Building the Kantorovich potential of four electrons on 8 sites of a triangular lattice

A finite lattice model has four electrons, at most one per site. Along two unit vectors at 60°, the sites are A (1,0), B (2,0), C (0,1), D (1,1), E (2,1), F (0,2), G (1,2), H (1,3):

   A B
  C D E
   F G
      H

The softened Coulomb pair energy 120/√(r² + 1) is rounded to w = 85, 60, 54, 42, 38 at squared distances r² = 1, 3, 4, 7, 9. The mean occupations are ρ = A 0.25, B 0.15, C 0.55, D 0.4, E 0.25, F 0.85, G 0.6, H 0.95. A plan is a mixture of configurations (lists of occupied sites) with these means, and V is the least mean repulsion of any plan. No quantum state with these occupations has less.

The pair energies are
   B  C  D  E  F  G  H
A 85 85 85 60 60 54 38
B    60 85 85 54 60 42
C       85 54 85 60 42
D          85 85 85 54
E             60 85 60
F                85 60
G                   85

Given any potential u on the sites, call a configuration's repulsion minus its sum of u its net energy. If c is the lowest of the 70 net energies, averaging gives V ≥ c + Σ u_i ρ_i. Start from the Fermi–Amaldi potential, 3/4 of Σ_{j≠i} w_ij ρ_j, rounded: u = A 171, B 173, C 169, D 207, E 188, F 170, G 198, H 133. The lowest is ACEG, with c = 398 − 171 − 169 − 188 − 198 = −328, so V ≥ −328 + 681.1 = 353.1.

If every lowest configuration has at most k electrons in a set S, but ρ(S) > k, raising u on S by δ gains δ(ρ(S) − k), until a fuller configuration ties. Each step scans many sets for an S with a large gain. It lists the configurations that are lowest, then one that ties with them soonest and its present net energy.
1. S = ACDFGH has ρ = 3.6 but gets 3 from ACEG. ADGH has 4 there, at 401 − 171 − 207 − 198 − 133 = −308, so δ = 20. Now u = (191, 173, 189, 227, 188, 190, 218, 153), c = −388, V ≥ 365.1.
2. S = CF has ρ = 1.4 but gets at most 1 from ACEG, ADGH. BCFG has 2 there, at 404 − 173 − 189 − 190 − 218 = −366, so δ = 22. Now u = (191, 173, 211, 227, 188, 212, 218, 153), c = −410, V ≥ 373.9.
3. S = FGH has ρ = 2.4 but gets at most 2 from ACEG, BCFG. AFGH has 3 there, at 382 − 191 − 212 − 218 − 153 = −392, so δ = 18. Now u = (191, 173, 211, 227, 188, 230, 236, 171), c = −446, V ≥ 381.1.
4. S = BDEFGH has ρ = 3.2 but gets 3 from AFGH, BCFG. BFGH has 4 there, at 386 − 173 − 230 − 236 − 171 = −424, so δ = 22. Now u = (191, 195, 211, 249, 210, 252, 258, 193), c = −512, V ≥ 385.5.
5. S = CDFGH has ρ = 3.35 but gets 3 from AFGH, BCFG, BFGH. CDGH has 4 there, at 411 − 211 − 249 − 258 − 193 = −500, so δ = 12. Now u = (191, 195, 223, 261, 210, 264, 270, 205), c = −548, V ≥ 389.7.
6. S = CEFH has ρ = 2.6 but gets 2 from AFGH, BCFG, BFGH, CDGH. CFGH has 3 there, at 417 − 223 − 264 − 270 − 205 = −545, so δ = 3. Now u = (191, 195, 226, 261, 213, 267, 270, 208), c = −554, V ≥ 391.5.
7. S = DF has ρ = 1.25 but gets 1 from AFGH, BCFG, BFGH, CDGH, CFGH. DFGH has 2 there, at 454 − 261 − 267 − 270 − 208 = −552, so δ = 2. Now u = (191, 195, 226, 263, 213, 269, 270, 208), c = −556, V ≥ 392.
8. S = ABCDEFH has ρ = 3.4 but gets 3 from AFGH, BCFG, BFGH, CDGH, CFGH, DFGH. BCFH has 4 there, at 343 − 195 − 226 − 269 − 208 = −555, so δ = 1. Now u = (192, 196, 227, 264, 214, 270, 270, 209), c = −559, V ≥ 392.4.

The lowest configurations can now be mixed into ρ, and such a plan attains the bound:
probability | configuration | repulsion | sum of u
0.25 | AFGH | 60 + 54 + 38 + 85 + 60 + 85 = 382 | 941
0.25 | CEFH | 54 + 85 + 42 + 60 + 60 + 60 = 361 | 920
0.15 | CDGH | 85 + 60 + 42 + 85 + 54 + 85 = 411 | 970
0.1 | BDFH | 85 + 54 + 42 + 85 + 54 + 60 = 380 | 939
0.1 | DFGH | 85 + 85 + 54 + 85 + 60 + 85 = 454 | 1013
0.05 | BCFG | 60 + 54 + 60 + 85 + 60 + 85 = 404 | 963
0.05 | CDFH | 85 + 85 + 42 + 85 + 54 + 60 = 411 | 970
0.05 | CFGH | 85 + 60 + 42 + 85 + 60 + 85 = 417 | 976
Hence V = 0.25·382 + 0.25·361 + 0.15·411 + 0.1·380 + 0.1·454 + 0.05·404 + 0.05·411 + 0.05·417 = 392.4, which is 62.04 below the mean field, Σ_{i<j} w_ij ρ_i ρ_j ≈ 454.44. Relative to that 62.04, the gap was 63% initially, 30% after step 2, 11% after step 4, 1.5% after step 6 and 0.64% after step 7.

Since c doesn't depend on ρ, the same u is a tangent bound for every other density:
charge moved | tangent bound | exact | an optimal plan
0.15 from B to C | 392.4 + 0.15·31 = 397.05 | 397.4 | 0.25 AFGH + 0.2 CDFH + 0.2 CEFH + 0.15 CDGH + 0.1 CFGH + 0.05 CEFG + 0.05 DFGH
0.15 from C to A | 392.4 − 0.15·35 = 387.15 | 387.75 | 0.35 AFGH + 0.2 CEFH + 0.15 CDGH + 0.1 BDFH + 0.05 ADFH + 0.05 BCFG + 0.05 DEFH + 0.05 DFGH
0.2 from D to C | 392.4 − 0.2·37 = 385 | 385 | 0.25 AFGH + 0.25 CEFH + 0.15 CDGH + 0.15 CFGH + 0.1 BCFH + 0.05 BCFG + 0.05 CDFH
0.3 from D to E | 392.4 − 0.3·50 = 377.4 | 380.55 | 0.35 CEFH + 0.25 AFGH + 0.15 BFGH + 0.1 CEGH + 0.05 CDGH + 0.05 CEFG + 0.05 DEFH